Bounds on the charge gap of heptafulvene in the Pariser–Parr–Pople model

The molecule is C₈H₈, with the SMILES C=C1C=CC=CC=C1. Its eight carbons, numbered in that order, have one π orbital each, and the eight bonds are 1–2–…–8 and 2–8. The Hamiltonian is H = −t Σ hᵢⱼ + U Σ nᵢ↑nᵢ↓ + Σ Vᵢⱼ(nᵢ − 1)(nⱼ − 1), where hᵢⱼ = Σσ (c†ᵢσ cⱼσ + h.c.) hops along a bond. Here t = 2.4 eV and U = 8 eV. The geometry is idealized as flat, with bonds of 1.4 Å, regular rings and radial bonds from the rings. The last sum has each pair of atoms once. At r Å apart, Vᵢⱼ is the screened form U/(2√(1 + 0.6117r²)) rounded to 0.01 eV, which at the shortest distances gives 2.70 eV at 1.40 Å, 1.90 eV at 2.37 Å and 1.81 eV at 2.52 Å.

E(N) is the lowest energy of this finite lattice model with N π electrons and any spin. We bound Δ = E(9) + E(7) − 2E(8), the model's ionization energy less its electron affinity.

Bounds are rounded outwards (lower ones down, upper ones up). Differences and percentages come from the printed numbers.

The Hückel levels are −5.0188, −3.4625, −2.9928, −0.5191, 1.0681, 1.8633, 4.3247 and 4.7372 eV, so eight free electrons close a shell below a gap of 1.5872 eV. Atom by atom, the frontier orbitals are (0.70, 0.15, −0.33, −0.22, 0.29, 0.29, −0.22, −0.33) at −0.5191 eV and (0, 0, 0.52, −0.23, −0.42, 0.42, 0.23, −0.52) at 1.0681 eV. The interaction alone is least for occupations such as 11111110, 11111111 and 21111111, with 7, 8 and 9 electrons.

energy | N = 7 | N = 8 | N = 9 | second difference
free electrons | −23.4673 | −23.9864 | −22.9183 | 1.5872
least interaction energy | 0 | 0 | 8 | 8
best determinant found (upper bounds) | −15.945 | −13.132 | −7.192 | 3.127
Lanczos vector (upper bounds) | −17.224 | −14.961 | −8.573 | 4.125

The Lanczos vectors have spins 1/2, 0 and 1/2. To prove Δ > 0, lower bounds on E(7) and E(9) must add up to more than 2×(−14.961) = −29.922 eV. For each N we minimize ⟨H⟩ over moments for which ⟨A†B⟩ is a positive semidefinite matrix and ⟨A†(Σnᵢ − N)⟩ = 0, averaging over the symmetry (3↔8, 4↔7, 5↔6), and verify the dual solution in interval arithmetic. For N = 7 and 9 every multiplet has a member with total Sᶻ = ½, so that is fixed too. Rung 0 draws A and B from 1, cᵢσ, nᵢ, nᵢ↑nᵢ↓, cᵢ↑cᵢ↓ and the spins Sᵢ, and each later rung adds a family, all together with adjoints, spin-rotated images and i ↔ j.

rung | added | most moments | seconds | E(7) ≥ | E(8) ≥ | E(9) ≥ | Δ ≥ | Δ ≤
0 | – | 214 | 0.4 | −23.967 | −23.743 | −15.347 | −9.392 | 21.689
1 | nᵢ↓cᵢ↑ on the 8 atoms | 304 | 0.4 | −18.967 | −16.920 | −10.691 | 0.264 | 8.043
2 | c†c and cc on all 28 pairs (the D, Q and G conditions) | 1804 | 39 | −17.509 | −15.330 | −8.951 | 3.462 | 4.863
3 | Sᶻᵢcⱼ↑ + S⁻ᵢcⱼ↓ on the 8 bonds | 2008 | 48 | −17.497 | −15.260 | −8.924 | 3.501 | 4.723
4 | nᵢcⱼ↑ on the 8 bonds | 2391 | 51 | −17.482 | −15.225 | −8.897 | 3.543 | 4.653
5 | c†ⱼ↓cᵢ↑cᵢ↓ on the 8 bonds | 2917 | 68 | −17.434 | −15.180 | −8.844 | 3.644 | 4.563
6 | Sᶻᵢcₖ↑ + S⁻ᵢcₖ↓ on the 9 pairs i, k two bonds apart | 3724 | 98 | −17.388 | −15.123 | −8.794 | 3.740 | 4.449

Rung 1 is the first to prove Δ > 0. By the last, eight electrons are favoured over both 7 and 9 for every chemical potential between −14.961 + 17.388 = 2.427 and −8.794 + 14.961 = 6.167 eV. From rung 2 on, the interaction provably widens the free gap of 1.5872 eV. Rung 2 shows that the determinants' 3.127 eV is too low. The last brackets on the three energies are 0.164, 0.162 and 0.221 eV wide, which makes that on Δ 0.709 eV wide, or 17% of the trial states' |Δ|.

Rung 5 gives these bounds when it is told less about the sector.

rung 5 with | E(7) ≥ | E(8) ≥ | E(9) ≥ | Δ ≥ | Δ ≤
no condition on Sᶻ | −17.535 | −15.180 | −8.956 | 3.431 | 4.563
only ⟨Σnᵢ⟩ = N | −17.536 | −15.181 | −8.958 | 3.428 | 4.565

These are some of the last rung's uncertified moments, with the symmetry-averaged trial states' in brackets.

moment | N = 7 | N = 8 | N = 9
⟨n₁⟩ | 0.888 (0.890) | 1.049 (1.052) | 1.176 (1.179)
⟨n₂⟩ | 0.904 (0.904) | 1.020 (1.019) | 1.050 (1.035)
⟨n₃⟩ | 0.864 (0.865) | 0.976 (0.973) | 1.151 (1.157)
⟨n₄⟩ | 0.875 (0.874) | 1.000 (1.001) | 1.090 (1.084)
⟨n₅⟩ | 0.865 (0.864) | 0.989 (0.990) | 1.145 (1.153)
Σ⟨nᵢ↑nᵢ↓⟩ | 0.879 (0.927) | 1.204 (1.251) | 1.852 (1.923)

For the plain Hubbard model on the same graph, in units of t, rung 4 gives:

model | E(7) | E(8) | E(9) | Δ ≥ | trial Δ | Δ ≤
Hubbard, U = 1t | [−8.461, −8.444] | [−8.149, −8.129] | [−7.205, −7.186] | 0.592 | 0.628 | 0.668
Hubbard, U = 2t | [−7.426, −7.358] | [−6.680, −6.601] | [−5.174, −5.090] | 0.602 | 0.754 | 0.912
Hubbard, U = 4t | [−6.044, −5.808] | [−4.709, −4.498] | [−1.860, −1.567] | 1.092 | 1.621 | 2.043